Can HeH₈⁹⁺ as a capped square antiprism hold together at any size?

Nuclei 1–4 (charge 1) are at height z = 0.5a, 0.7a from the z axis, at azimuths 0°, 90°, 180° and 270°; nuclei 5–8 (charge 1) are at height z = −0.5a, 0.7a from the z axis, at azimuths 45°, 135°, 225° and 315°; nucleus 9 (charge 2) is at (0,0,1.7a). They are held fixed. An electron in ℝ³, at distances r₁, …, r₉ from them, has H = −½Δ − 1/r₁ − … − 1/r₈ − 2/r₉ in atomic units. Does its ground energy E(a), plus the nuclear repulsion, ever fall below He⁺'s −2? If the charges are multiplied by t, below which t* does some size fall under the scaled atom's −2t²?

Bounds are rounded outwards (lower ones down, upper ones up), with coefficients of −1/a² rounded up and sizes after "up to" rounded down. The gap comes from the printed bounds.

The point group C₄v makes the sites within {1–4} and {5–8} equivalent. The repulsion is u/a with u = 8/0.990 + 8/1.13 + 8/1.39 + 4/1.4 + 8/1.63 + 8/2.31, which with exact distances is between 32.1 and 32.2. So HeH₈⁹⁺ can be bound only where B = a(−2 − E) exceeds u.

Large a. For any vector field F, ‖∇ψ + Fψ‖² ≥ 0 shows that E is above the least value of W = potential + ½div F − ½F². Take F radial, of size Z(1 − r²/(0.49a)²), within 0.49a of each nucleus Z, and zero elsewhere. There the other charges Z′, at distances xa, attract by at most Φ/a + Gr/a², with Φ = Σ Z′/x and G = Σ Z′/(x(x − 0.49)). So W ≥ −Z²/2 − Φ/a − Gr/a² + (Z²r²/2 − 2Zr)/(0.49a)². Minimizing over r leaves −Z²/2 − Φ/a − (2 + 0.2401G/Z)²/(0.4802a²). Outside, W is harmonic, and it jumps up on leaving a sphere, so it is no lower. With exact distances and Φ and G rounded up, E is above the least of these:
site 1: Φ = 2/0.990 + 2/1.13 + 2/1.39 + 1/1.4 + 2/1.63 ≈ 7.17 and G = 2/(0.990×0.4999) + 2/(1.13×0.644) + 2/(1.39×0.899) + 1/(1.4×0.91) + 2/(1.63×1.14) ≈ 10.24, giving −0.5 − 7.17/a − 41.4/a²;
site 5: Φ = 2/0.990 + 2/1.13 + 1/1.4 + 2/1.63 + 2/2.31 ≈ 6.59 and G = 2/(0.990×0.4999) + 2/(1.13×0.644) + 1/(1.4×0.91) + 2/(1.63×1.14) + 2/(2.31×1.82) ≈ 9.11, giving −0.5 − 6.59/a − 36.6/a²;
site 9: Φ = 4/1.39 + 4/2.31 ≈ 4.62 and G = 4/(1.39×0.899) + 4/(2.31×1.82) ≈ 4.16, giving −2 − 4.62/a − 13.1/a².

Small a. E rises with a (Lieb–Simon) from the united atom's −50, so B ≤ u up to a = 32.1/48 ≥ 0.66. Birman–Schwinger floors carry that on. They keep one shell of Sturmians a site, and overstate the attraction by giving all later shells the next one's strength, 1/2:
E(0.66) ≥ −18.1 covers a ≤ 32.1/16.1, so up to 1.9.
From 1.9 on, the large-a formula gives B ≤ 26.2 ≤ 32.1. So no size of this HeH₈⁹⁺ is bound. It takes one step with one shell (10 ms) and one step with 2 shells (10 ms).

Charges times t, at size a/t, have t² times the energy and t³ times the repulsion, so t* = sup B/u. (Below it the cluster beats one atom and bare nuclei, though it may still break up in other ways.) The floors below use 13 shells, or where starred Neumann bracketing with a sphere around each nucleus. Between rows E rises, and a²E lies above its chord, being a minimum of functions linear in a. That gives a ceiling on B throughout the stretch from the row before. The last column, from Gaussians, is uncertified.
a | E ≥ | B ≤ | B ≤, throughout | B ≈
0.25 | −22.55 | 5.14 | 5.64 | 5.14
0.5 | −14.26 | 6.13 | 6.13 | 6.13
0.75 | −10.51 | 6.39 | 6.39 | 6.38
1 | −8.343 | 6.35 | 6.41 | 6.34
1.25 | −6.935 | 6.17 | 6.35 | 6.17
1.5 | −5.942 | 5.92 | 6.17 | 5.91
2 | −4.641 | 5.29 | 5.92 | 5.27
2.5 | −3.990 | 4.98 | 5.29 | 4.72
3 | −3.722 | 5.17 | 5.17 | 4.65
4 | −3.463 | 5.86 | 5.86 | 4.63
5 | −3.348* | 6.74 | 6.74 | 4.62
6 | −3.066* | 6.40 | 6.74 | 4.62
7.5 | −2.804* | 6.03 | 6.43 | 4.61
Beyond 7.5, the large-a formula gives B ≤ 6.37. At a = 0.75 a Sturmian trial function has E ≤ −10.49, so B reaches 6.36. The ceiling 6.74 comes from 5 ≤ a ≤ 6, where B is really about 4.62, so most of the slack there is in the floors. So 6.36/32.2 ≤ t* ≤ 6.74/32.1, or t* is in [0.197, 0.210], a gap of 6.6% of the lower end.